Anticommuting sets for six Majorana fermions with ten couplings

The γᵢ are Hermitian, with γᵢγⱼ + γⱼγᵢ = 2δᵢⱼ, and act on 8 states, of both fermion parities. A string is a Hermitian product such as iγ₁γ₂, and squares to 1. Enclose the lowest eigenvalue E₀ of
  (a) H = −iγ₁γ₃ + 2iγ₂γ₅ + 2iγ₃γ₄ + γ₁γ₂γ₄γ₅ − 2γ₁γ₂γ₄γ₆ − γ₁γ₃γ₄γ₅ − γ₁γ₃γ₄γ₆ + 2γ₁γ₄γ₅γ₆ + γ₂γ₃γ₄γ₅ + 2γ₂γ₃γ₅γ₆
  (b) H = iγ₁γ₃ + iγ₂γ₅ − iγ₃γ₄ + 2γ₁γ₂γ₄γ₅ − 2γ₁γ₂γ₄γ₆ − γ₁γ₃γ₄γ₅ + 2γ₁γ₃γ₄γ₆ − 2γ₁γ₄γ₅γ₆ − 2γ₂γ₃γ₄γ₅ + 2γ₂γ₃γ₅γ₆

Bounds are rounded outwards (lower ones down, upper ones up). Percentages come from the rounded numbers as printed.

(a) Giving each term its own lowest eigenvalue, E₀ ≥ −15. These terms anticommute:
  iγ₁γ₃ with iγ₃γ₄, γ₁γ₂γ₄γ₅, γ₁γ₂γ₄γ₆, γ₁γ₄γ₅γ₆, γ₂γ₃γ₄γ₅, γ₂γ₃γ₅γ₆
  iγ₂γ₅ with γ₁γ₂γ₄γ₆, γ₁γ₃γ₄γ₅, γ₁γ₄γ₅γ₆
  iγ₃γ₄ with γ₁γ₂γ₄γ₅, γ₁γ₂γ₄γ₆, γ₁γ₄γ₅γ₆, γ₂γ₃γ₅γ₆
  γ₁γ₂γ₄γ₅ with γ₁γ₂γ₄γ₆, γ₁γ₃γ₄γ₅, γ₁γ₄γ₅γ₆, γ₂γ₃γ₄γ₅
  γ₁γ₂γ₄γ₆ with γ₁γ₃γ₄γ₆, γ₁γ₄γ₅γ₆
  γ₁γ₃γ₄γ₅ with γ₁γ₃γ₄γ₆, γ₁γ₄γ₅γ₆, γ₂γ₃γ₄γ₅
  γ₁γ₃γ₄γ₆ with γ₁γ₄γ₅γ₆
  γ₂γ₃γ₄γ₅ with γ₂γ₃γ₅γ₆
A sum Σ aP of mutually anticommuting strings squares to Σ a², so it is at least −√(Σ a²). Splitting the terms into such groups,
  −iγ₁γ₃ + 2iγ₃γ₄ + 2γ₂γ₃γ₅γ₆ ≥ −√(1 + 4 + 4) = −3
  2iγ₂γ₅ − 2γ₁γ₂γ₄γ₆ + 2γ₁γ₄γ₅γ₆ ≥ −√(4 + 4 + 4) = −2√3
  γ₁γ₂γ₄γ₅ − γ₁γ₃γ₄γ₅ + γ₂γ₃γ₄γ₅ ≥ −√(1 + 1 + 1) = −√3
  −γ₁γ₃γ₄γ₆ ≥ −1
and E₀ ≥ −4 − 3√3 ≥ −9.1962.

Putting a = ⟨P⟩ gives Σ⟨P⟩² ≤ 1 on any such set. These inequalities can be added with weights, even where the sets overlap. The weighted sets
  2 × {iγ₁γ₃, iγ₃γ₄, γ₂γ₃γ₅γ₆}
  4 × {iγ₁γ₃, γ₂γ₃γ₄γ₅, γ₂γ₃γ₅γ₆}
  5 × {iγ₁γ₃, iγ₃γ₄, γ₁γ₂γ₄γ₅, γ₁γ₂γ₄γ₆, γ₁γ₄γ₅γ₆}
  5 × {iγ₂γ₅, γ₁γ₃γ₄γ₅, γ₁γ₄γ₅γ₆}
  1 × {iγ₂γ₅, γ₁γ₂γ₄γ₆, γ₁γ₄γ₅γ₆}
  3 × {γ₁γ₂γ₄γ₆, γ₁γ₃γ₄γ₆, γ₁γ₄γ₅γ₆}
add up to 11⟨iγ₁γ₃⟩² + 6⟨iγ₂γ₅⟩² + 7⟨iγ₃γ₄⟩² + 5⟨γ₁γ₂γ₄γ₅⟩² + 9⟨γ₁γ₂γ₄γ₆⟩² + 5⟨γ₁γ₃γ₄γ₅⟩² + 3⟨γ₁γ₃γ₄γ₆⟩² + 14⟨γ₁γ₄γ₅γ₆⟩² + 4⟨γ₂γ₃γ₄γ₅⟩² + 6⟨γ₂γ₃γ₅γ₆⟩² ≤ 20. By Cauchy–Schwarz, with each squared coupling divided by its coefficient in that sum,
  ⟨H⟩² ≤ 20·(1/11 + 4/6 + 4/7 + 1/5 + 4/9 + 1/5 + 1/3 + 4/14 + 1/4 + 4/6) = 51409/693,
so E₀ ≥ −8.6130.

For an upper bound, start from the state with iγ₃γ₄ = iγ₂γ₅ = −1, iγ₁γ₆ = 1. With c = cos θ and s = sin θ, U = exp(iθG/2) has U†PU = cP + i·sPG if P anticommutes with G. Apply U in turn for
  G = γ₂γ₄γ₅γ₆, c₁ = 21/29, s₁ = 20/29
  G = iγ₂γ₃, c₂ = 15/17, s₂ = −8/17
  G = iγ₃γ₅, c₃ = 12/13, s₃ = 5/13
  G = iγ₁γ₄, c₄ = 24/25, s₄ = −7/25
Only products of the fixed strings have nonzero means in the starting state, so ⟨iγ₁γ₃⟩ = −c₁c₂c₃s₄ = 5292/32045, ⟨iγ₂γ₅⟩ = −c₂c₃ = −180/221, ⟨iγ₃γ₄⟩ = −c₁c₂c₃c₄ = −18144/32045, ⟨γ₁γ₂γ₄γ₅⟩ = −s₁c₂c₃ = −3600/6409, ⟨γ₁γ₂γ₄γ₆⟩ = −s₂ = 8/17, ⟨γ₁γ₃γ₄γ₅⟩ = −s₁s₂ = 160/493, ⟨γ₁γ₃γ₄γ₆⟩ = c₂c₃ = 180/221, ⟨γ₁γ₄γ₅γ₆⟩ = −c₂s₃ = −75/221, ⟨γ₂γ₃γ₄γ₅⟩ = −c₁c₄ = −504/725, ⟨γ₂γ₃γ₅γ₆⟩ = −s₁ = −20/29. This gives ⟨H⟩ = −5292/32045 + 2·(−180/221) + 2·(−18144/32045) − 3600/6409 − 2·(8/17) − 160/493 − 180/221 + 2·(−75/221) − 504/725 + 2·(−20/29) ≤ −8.3216.

Hence −8.6130 ≤ E₀ ≤ −8.3216, a gap of 3.5% of the trial energy's depth below the spectrum's mean (at 0). Numerically (uncertified) E₀ ≈ −8.4405, so the lower bound has 59% of the slack. In the numerical ground state the sets have Σ⟨P⟩² ≈ 0.94, 0.96, 1.00, 0.96, 0.97, 0.97. Equality in the bound would need, among other things, ⟨iγ₃γ₄⟩ ≈ −0.66, ⟨γ₁γ₂γ₄γ₆⟩ ≈ 0.52 and ⟨γ₁γ₄γ₅γ₆⟩ ≈ −0.33, where that state has −0.56, 0.46 and −0.32.

(b) Term by term, E₀ ≥ −16. Grouping the terms,
  iγ₁γ₃ − iγ₃γ₄ + 2γ₁γ₂γ₄γ₅ − 2γ₁γ₂γ₄γ₆ − 2γ₁γ₄γ₅γ₆ ≥ −√(1 + 1 + 4 + 4 + 4) = −√14
  −γ₁γ₃γ₄γ₅ + 2γ₁γ₃γ₄γ₆ ≥ −√(1 + 4) = −√5
  −2γ₂γ₃γ₄γ₅ + 2γ₂γ₃γ₅γ₆ ≥ −√(4 + 4) = −2√2
  iγ₂γ₅ ≥ −1
and E₀ ≥ −1 − 2√2 − √5 − √14 ≥ −9.8062.

The weighted sets
  2 × {γ₁γ₂γ₄γ₅, γ₁γ₃γ₄γ₅, γ₂γ₃γ₄γ₅}
  6 × {iγ₁γ₃, γ₂γ₃γ₄γ₅, γ₂γ₃γ₅γ₆}
  5 × {iγ₁γ₃, iγ₃γ₄, γ₁γ₂γ₄γ₅, γ₁γ₂γ₄γ₆, γ₁γ₄γ₅γ₆}
  3 × {iγ₂γ₅, γ₁γ₃γ₄γ₅, γ₁γ₄γ₅γ₆}
  1 × {γ₁γ₃γ₄γ₅, γ₁γ₃γ₄γ₆, γ₁γ₄γ₅γ₆}
  5 × {γ₁γ₂γ₄γ₆, γ₁γ₃γ₄γ₆, γ₁γ₄γ₅γ₆}
add up to 11⟨iγ₁γ₃⟩² + 3⟨iγ₂γ₅⟩² + 5⟨iγ₃γ₄⟩² + 7⟨γ₁γ₂γ₄γ₅⟩² + 10⟨γ₁γ₂γ₄γ₆⟩² + 6⟨γ₁γ₃γ₄γ₅⟩² + 6⟨γ₁γ₃γ₄γ₆⟩² + 14⟨γ₁γ₄γ₅γ₆⟩² + 8⟨γ₂γ₃γ₄γ₅⟩² + 6⟨γ₂γ₃γ₅γ₆⟩² ≤ 22. By Cauchy–Schwarz,
  ⟨H⟩² ≤ 22·(1/11 + 1/3 + 1/5 + 4/7 + 4/10 + 1/6 + 4/6 + 4/14 + 4/8 + 4/6) = 8966/105,
so E₀ ≥ −9.2407.

For an upper bound, start from the state with iγ₃γ₄ = iγ₁γ₆ = 1, iγ₂γ₅ = −1. Apply U in turn for
  G = iγ₂γ₃, c₁ = 15/17, s₁ = 8/17
  G = iγ₃γ₅, c₂ = 15/17, s₂ = 8/17
  G = iγ₅γ₆, c₃ = 24/25, s₃ = 7/25
  G = iγ₄γ₆, c₄ = 24/25, s₄ = 7/25
Then ⟨iγ₁γ₃⟩ = 0, ⟨iγ₂γ₅⟩ = ⟨γ₁γ₃γ₄γ₆⟩ = −c₁c₂c₃ = −216/289, ⟨iγ₃γ₄⟩ = c₁c₂c₄ + s₁s₃s₄ = 141664/180625, ⟨γ₁γ₂γ₄γ₅⟩ = −s₁s₃c₄ + c₁c₂s₄ = 16527/180625, ⟨γ₁γ₂γ₄γ₆⟩ = s₁c₃ = 192/425, ⟨γ₁γ₃γ₄γ₅⟩ = c₁c₂s₃c₄ + s₁s₄ = 2464/7225, ⟨γ₁γ₄γ₅γ₆⟩ = c₁s₂ = 120/289, ⟨γ₂γ₃γ₄γ₅⟩ = c₃c₄ = 576/625, ⟨γ₂γ₃γ₅γ₆⟩ = −c₃s₄ = −168/625. This gives ⟨H⟩ = −216/289 − 141664/180625 + 2·(16527/180625) − 2·(192/425) − 2464/7225 + 2·(−216/289) − 2·(120/289) − 2·(576/625) + 2·(−168/625) ≤ −7.2993.

Hence −9.2407 ≤ E₀ ≤ −7.2993, a gap of 27% of the trial energy's depth below the spectrum's mean (at 0). Numerically E₀ ≈ −7.4727, so the lower bound has 91% of the slack. In the ground state the sets have Σ⟨P⟩² ≈ 0.86, 0.88, 1.00, 0.74, 0.74, 0.90. Equality in the bound would need, among other things, ⟨γ₁γ₂γ₄γ₅⟩ ≈ −0.68, ⟨γ₂γ₃γ₅γ₆⟩ ≈ −0.79 and ⟨γ₁γ₃γ₄γ₆⟩ ≈ −0.79, where that state has 0.05, −0.37 and −0.65.